A band-filling lower bound for the Hubbard model on the triangular lattice at n = 5/4

Spin-½ electrons move on an infinite two-dimensional lattice. The bond vectors, in the lattice basis, are (1,0), (0,1), (1,1). Each site has six bonds.

  H = −Σ_bonds t T_ij + Σ_sites U d_i,

with T_ij = Σ_σ (c†_iσ c_jσ + h.c.), n_i = n_i↑ + n_i↓ and d_i = n_i↑ n_i↓. Here t = 1 and U = 8. There are n = 5/4 electrons per site, and e is the ground-state energy per site. How well does Pauli's principle for the Hubbard operators bound e?

Bounds are rounded outwards (lower ones down, upper ones up). Gaps and percentages come from the printed numbers.

All sites are equivalent, so a ground state averaged over lattice symmetries and spin rotations has ⟨n_iσ⟩ = 5/8. Split c_σ into ξ_σ = c_σ(1 − n_−σ) and η_σ = c_σ n_−σ. Their mean anticommutators are 3/8 and 5/8, with no cross term. On a site Σ_σ η†η = 2d and ξ†η = 0, so for any μ and λ, H − μN is a quadratic form in (ξ, η). Each level ε of the hopping matrix gives it the block [[ε − μ, ε − λ], [ε − λ, ε − μ + 4]]. Since 0 ≤ A†A ≤ {A, A†} for any sum A of these operators, the matching block of occupations lies between 0 and diag(3/8, 5/8). Its least energy f is the sum of the negative eigenvalues of that diagonal matrix times the form's block. They solve E² − τE + D = 0, with τ the product's trace and D its determinant. With both spins,
  e ≥ 1.25μ + 2 avg f(ε),
where avg is the mean over the levels.

The band is ε = −2 cos k₁ − 2 cos k₂ − 2 cos(k₁ + k₂). Let w sum the products of t over the walks of j steps from the origin to each site. By j:
    1: 1 on (−1,−1), (−1,0), (0,−1), (0,1), (1,0), (1,1). Σw² = 6.
    2: 6 on (0,0); 2 on (−2,−1), (−1,−2), (−1,−1), (−1,0), (−1,1), (0,−1), (0,1), (1,−1), (1,0), (1,1), (1,2), (2,1); 1 on (−2,−2), (−2,0), (0,−2), (0,2), (2,0), (2,2). Σw² = 90.
    3: 15 on 6 sites; 12 on (0,0); 6 on 12 sites; 3 on 12 sites; 1 on 6 sites. Σw² = 2040.
    4: 90 on (0,0); 60 on 6 sites; 48 on 6 sites; 34 on 6 sites; 16 on 12 sites; 12 on 6 sites; 6 on 6 sites; 4 on 12 sites; 1 on 6 sites. Σw² = 54810.
    5: 360 on (0,0); 340 on 6 sites; 220 on 6 sites; 200 on 6 sites; 120 on 12 sites; 75 on 6 sites; 40 on 6 sites; 35 on 12 sites; 20 on 6 sites; 10 on 12 sites; 5 on 12 sites; 1 on 6 sites. Σw² = 1588356.
    6: 2040 on (0,0); 1680 on 6 sites; 1320 on 6 sites; 1095 on 6 sites; 690 on 12 sites; 530 on 6 sites; 330 on 6 sites; 270 on 12 sites; 156 on 6 sites; 90 on 12 sites; 66 on 12 sites; 30 on 6 sites; 20 on 6 sites; 15 on 12 sites; 6 on 12 sites; 1 on 6 sites. Σw² = 47977776.
The moment M_j = avg ε^j is (−1)^j w at the start, and M_2j = Σw². These and longer walks give M_1 = 0, M_2 = 6, M_3 = −12, M_4 = 90, M_5 = −360, M_6 = 2040, M_7 = −10080 and M_8 = 54810.

A site's |t| add up to 6, so x = ε/6 lies in [−1, 1], and any polynomial p(x) ≤ f there gives a bound. It suffices that p ≤ 0, p ≤ τ and p² − τp + D ≥ 0, which exact root isolation confirms. The mean of x^j is M_j/6^j.
  μ = 3.8, λ = 1.2: τ = ε − 1.3, D = −0.28125ε − 0.515625, p = −3.156x² + 3.776x − 1.692, and 4.75 + 2(−1.692 − 3.156 × 1/6) gives e ≥ 0.3140.
  μ = 4.4, λ = 1.9: τ = ε − 1.9, D = −0.234375ε − 111/256, p = −0.795x⁴ − 2.369x³ − 2.584x² + 4.781x − 2.111, and 5.5 + 2(−2.111 − 2.584 × 1/6 − 2.369 × (−1/18) − 0.795 × 5/72) gives e ≥ 0.5694.
  μ = 4.4, λ = 1.8: τ = ε − 1.9, D = −0.28125ε − 0.346875, p = 0.584x⁶ + 1.685x⁵ + 0.374x⁴ − 2.731x³ − 3.068x² + 4.777x − 2.069, and 5.5 + 2(−2.069 − 3.068 × 1/6 − 2.731 × (−1/18) + 0.374 × 5/72 + 1.685 × (−5/108) + 0.584 × 85/1944) gives e ≥ 0.5897.
For the last, with each entry rounded from its exact value:
ε | τ | D | roots | f | p
−6 | −7.900 | 1.341 | −7.726, −0.174 | −7.900 | −7.910
−4.5 | −6.400 | 0.919 | −6.253, −0.147 | −6.400 | −6.403
−3 | −4.900 | 0.497 | −4.796, −0.104 | −4.900 | −4.903
−1.5 | −3.400 | 0.075 | −3.378, −0.022 | −3.400 | −3.412
0 | −1.900 | −0.347 | −2.068, 0.168 | −2.068 | −2.069
1.5 | −0.400 | −0.769 | −1.099, 0.699 | −1.099 | −1.106
3 | 1.100 | −1.191 | −0.672, 1.772 | −0.672 | −0.704
4.5 | 2.600 | −1.613 | −0.517, 3.117 | −0.517 | −0.742
6 | 4.100 | −2.034 | −0.447, 4.547 | −0.447 | −0.448

Upper bounds come from trial states. Uncorrelated sites, filled at random so as to minimize just the on-site terms, have energy 2. A Hartree–Fock state (local spins up to 0.35, a net spin of 0.06 per site) gives e ≤ 1.0603. Separate strips holding 5/6 of the bonds, in matrix-product states of bond dimension 50, give e ≤ 1.0992. A gap is the distance from a lower bound to 1.0603, relative to the energy 2 − 1.0603 = 0.9397 gained over the uncorrelated sites.

Higher degrees use longer walks:
highest degree allowed | μ | λ | lower bound | gap | seconds
2 | 3.8 | 1.2 | 0.3140 | 79% | 0.2
4 | 4.4 | 1.9 | 0.5694 | 52% | 0.1
6 | 4.4 | 1.8 | 0.5897 | 50% | 0.2
8 | 4.51 | 1.68 | 0.6112 | 48% | 0.2
12 | 4.53 | 1.66 | 0.6139 | 48% | 0.4
16 | 4.55 | 1.66 | 0.6152 | 47% | 1
24 | 4.55 | 1.66 | 0.6171 | 47% | 2

Bounding the two parts of H separately gives −1.6845 for the free band (at degree 24) and 2 for the on-site term, or 0.3155 together, a gap of 79%. The table's last row closes 40% of that. With λ = μ, so that no multiple of ξ†η = 0 is added to H − μ Σ c†c, degree 24 gives −0.4736 in place of 0.6171.

Anderson's bound instead spreads one cell of H − μN over equivalent terms of an operator h on the sites 00 01 10 11 12 21, numbered from 1, and takes its lowest level over all particle numbers. Sites are named by position, so 10 is the site at (1,0). The best weights, at μ = 7.79, round to
  h = −0.59(T_12 + T_13)/2 − 0.55 T_14 − 0.94(T_24 + T_34)/2 − 0.42(T_25 + T_36)/2 − 0.5(T_45 + T_46)/2 + 1.5 d_1 + 2.47(d_2 + d_3)/2 + 3.35 d_4 + 0.68(d_5 + d_6)/2 − 1.44 n_1 − 2.45(n_2 + n_3)/2 − 3.16 n_4 − 0.74(n_5 + n_6)/2.
With 0, 1, 2, … electrons the lowest levels are about 0.00, −3.61, −6.03, −7.22, −8.12, −8.77, −9.09, −9.271, −9.273, −9.17, −8.93, −8.44, −7.58. The proved minimum gives e ≥ −9.2733 + 7.79 × 1.25 = 0.4642. A separate certificate, not shown, has less rounded coefficients, and its own minimum over all particle numbers gives 0.4660.
Below, U varies, and new upper bounds are from mean-field states.
U | separate parts | degree 24 | cluster | upper bound
2 | −1.1845 | −1.0093 | −1.4012 | −0.8880
4 | −0.6845 | −0.4401 | −0.7357 | −0.1113
8 | 0.3155 | 0.6171 | 0.4660 | 1.0603
16 | 2.3155 | 2.6551 | 2.6331 | 3.0849
32 | 6.3155 | 6.6771 | 6.7369 | 7.0849
The cluster beats the degree-24 bound at U = 32.

Result: 0.6171 ≤ e ≤ 1.0603, a gap of 47%. The lower bound comes from band filling at degree 24, by a separate certificate that is not shown.